Ising model on the sawtooth chain: how to share the energy among clusters

The infinite sawtooth chain has sites (0,0) of type A and (1,1) of type B, repeated with period (2,0), with metric R² = x² + y². Each site has a spin σ = ±1, and H = Σ J σᵢσⱼ, counting each pair once, with couplings labelled by symmetry class.

class | R² | example | pairs per site
1 | 2 | (0,0) to (1,1), A–B | 1
2 | 4 | (0,0) to (2,0), A–A | 1/2
2′ | 4 | (−1,1) to (1,1), B–B | 1/2
3 | 10 | (0,0) to (3,1), A–B | 1

Bound the ground-state energy per site, E₀, for (J₁, J₂, J₂′, J₃) = (5, 2, 1, −2), (3, 1, −1, −1) and (−20, 12, 9, 4).

With spatial averages C = ⟨σᵢσⱼ⟩, the energy per site is E = J₁C₁ + (1/2)J₂C₂ + (1/2)J₂′C₂′ + J₃C₃. If a cluster's energy ε averages to E over its symmetry images, then E₀ ≥ min ε. Equal shares divide each coefficient by the number of such terms in the cluster. Optimized shares, from a linear program, move weight between terms that are congruent under the lattice's symmetries. Consistent marginals also allow differences of congruent products that are not in H, which average to zero too. Every bound is checked exactly on all states. The clusters need not be nested, and a site's letter also stands for its value.

sites | cluster | terms in C₁, C₂, C₂′, C₃ | states up to symmetry
5 | a (0,0), b (2,0), c (−1,1), d (1,1), e (3,1) | 4, 1, 2, 2 | 20
7 | a (−2,0), b (0,0), c (2,0), d (−3,1), e (−1,1), f (1,1), g (3,1) | 6, 2, 3, 4 | 72
9 | a (−4,0), b (−2,0), c (0,0), d (2,0), e (4,0), f (−3,1), g (−1,1), k (1,1), l (3,1) | 8, 4, 3, 6 | 272
11 | a (−4,0), b (−2,0), c (0,0), d (2,0), e (4,0), f (−5,1), g (−3,1), k (−1,1), l (1,1), m (3,1), o (5,1) | 10, 4, 5, 8 | 1056

The 5-site cluster can be checked by hand. The table below lists its states up to symmetry and a flip of all spins, with their sums of the terms in C₁, C₂, C₂′, C₃, and their energies.
For (5, 2, 1, −2), equal shares for (C₁, C₂, C₂′, C₃) are (5/4, 1, 1/4, −1), which gives ε₁ ≥ −11/2. Adding −(2/3)(ac + be) + (2/3)(ad + bd), which averages to 0, gives ε₁′ ≥ −25/6.
For (3, 1, −1, −1), equal shares are (3/4, 1/2, −1/4, −1/2), which gives ε₂ ≥ −3. Adding −(1/2)(ac + be) + (1/2)(ad + bd), which averages to 0, gives ε₂′ ≥ −2.
For (−20, 12, 9, 4), equal shares are (−5, 6, 9/4, 2), which gives ε₃ ≥ −20. Adding (35/12)(ac + be) − (35/12)(ad + bd), which averages to 0, gives ε₃′ ≥ −85/6.

abcde | sums of its terms | 4ε₁ | 6ε₁′ | 4ε₂ | ε₂′ | 4ε₃ | 6ε₃′
+++++ | 4, 1, 2, 2 | 18 | 27 | 8 | 2 | −22 | −33
++++− | 2, 1, 0, 0 | 14 | 29 | 8 | 3 | −16 | −59
+++−+ | 0, 1, −2, 2 | −6 | −25 | 0 | −2 | 22 | 103
+++−− | −2, 1, 0, 0 | −6 | −17 | −4 | −2 | 64 | 131
++−+− | 0, 1, −2, −2 | 10 | 31 | 8 | 4 | −10 | −85
++−−− | −4, 1, 2, −2 | −6 | −9 | −8 | −2 | 106 | 159
+−+++ | 0, −1, 2, 0 | −2 | −3 | −4 | −1 | −6 | −9
+−++− | 2, −1, 0, −2 | 14 | 13 | 8 | 1 | −80 | −85
+−+−+ | 0, −1, −2, 0 | −6 | −9 | 0 | 0 | −42 | −63
+−−++ | −2, −1, 0, 2 | −22 | −25 | −12 | −2 | 32 | 13

For (5, 2, 1, −2), take σ = +1 only where x ≡ 0 mod 3 (6-site cell). Its moments (C₁, C₂, C₂′, C₃) are (−1/3, −1/3, −1/3, 1), so E₀ ≤ −25/6. The table gives a lowest state of each cluster under equal shares, and its lower bounds. Gaps, in brackets, are relative to the ordering energy (a uniformly random configuration’s energy minus this one’s), 25/6. Consistent marginals gain nothing over optimized shares on these clusters.

sites | lowest state | equal | optimized
5 | +−−++ | −11/2 (32%) | −25/6
7 | +−+−++− | −29/6 (16%) | −25/6
9 | ++−++−++− | −14/3 (12%) | −25/6
11 | +−++−−++−++ | −23/5 (10%) | −25/6

So E₀ = −25/6. On 5 sites equal shares pick +−−++, which, averaged over the cluster's symmetries, gives ⟨ad⟩ = 0 but ⟨ac⟩ = −1, although these are congruent.

For (3, 1, −1, −1), take σ = +1 on type A and σ = −1 on type B. Its moments are (−1, 1, 1, −1), so E₀ ≤ −2. Gaps, in brackets, are relative to the ordering energy, 2. Consistent marginals gain nothing over optimized shares on these clusters.

sites | lowest state | equal | optimized
5 | +−−++ | −3 (50%) | −2
7 | ++−−−++ | −8/3 (33%) | −2
9 | ++−++−++− | −7/3 (17%) | −2
11 | ++−++−−++−− | −12/5 (20%) | −2

So E₀ = −2.

For (−20, 12, 9, 4), take σ = −1 only where x ≡ 0, 1, 2 mod 6 (6-site cell). Its moments are (1/3, −1/3, −1/3, −1), so E₀ ≤ −85/6. Gaps, in brackets, are relative to the ordering energy, 85/6. Consistent marginals gain nothing over optimized shares on these clusters.

sites | lowest state | equal | optimized
5 | +−++− | −20 (41%) | −85/6
7 | +−++−−+ | −109/6 (28%) | −85/6
9 | ++−+++−−+ | −31/2 (9.4%) | −85/6
11 | +−++−+−−+−− | −159/10 (12%) | −85/6

So E₀ = −85/6.

The linear programs for the two largest clusters took 0.1 s on 9 sites and 0.7 s on 11 sites.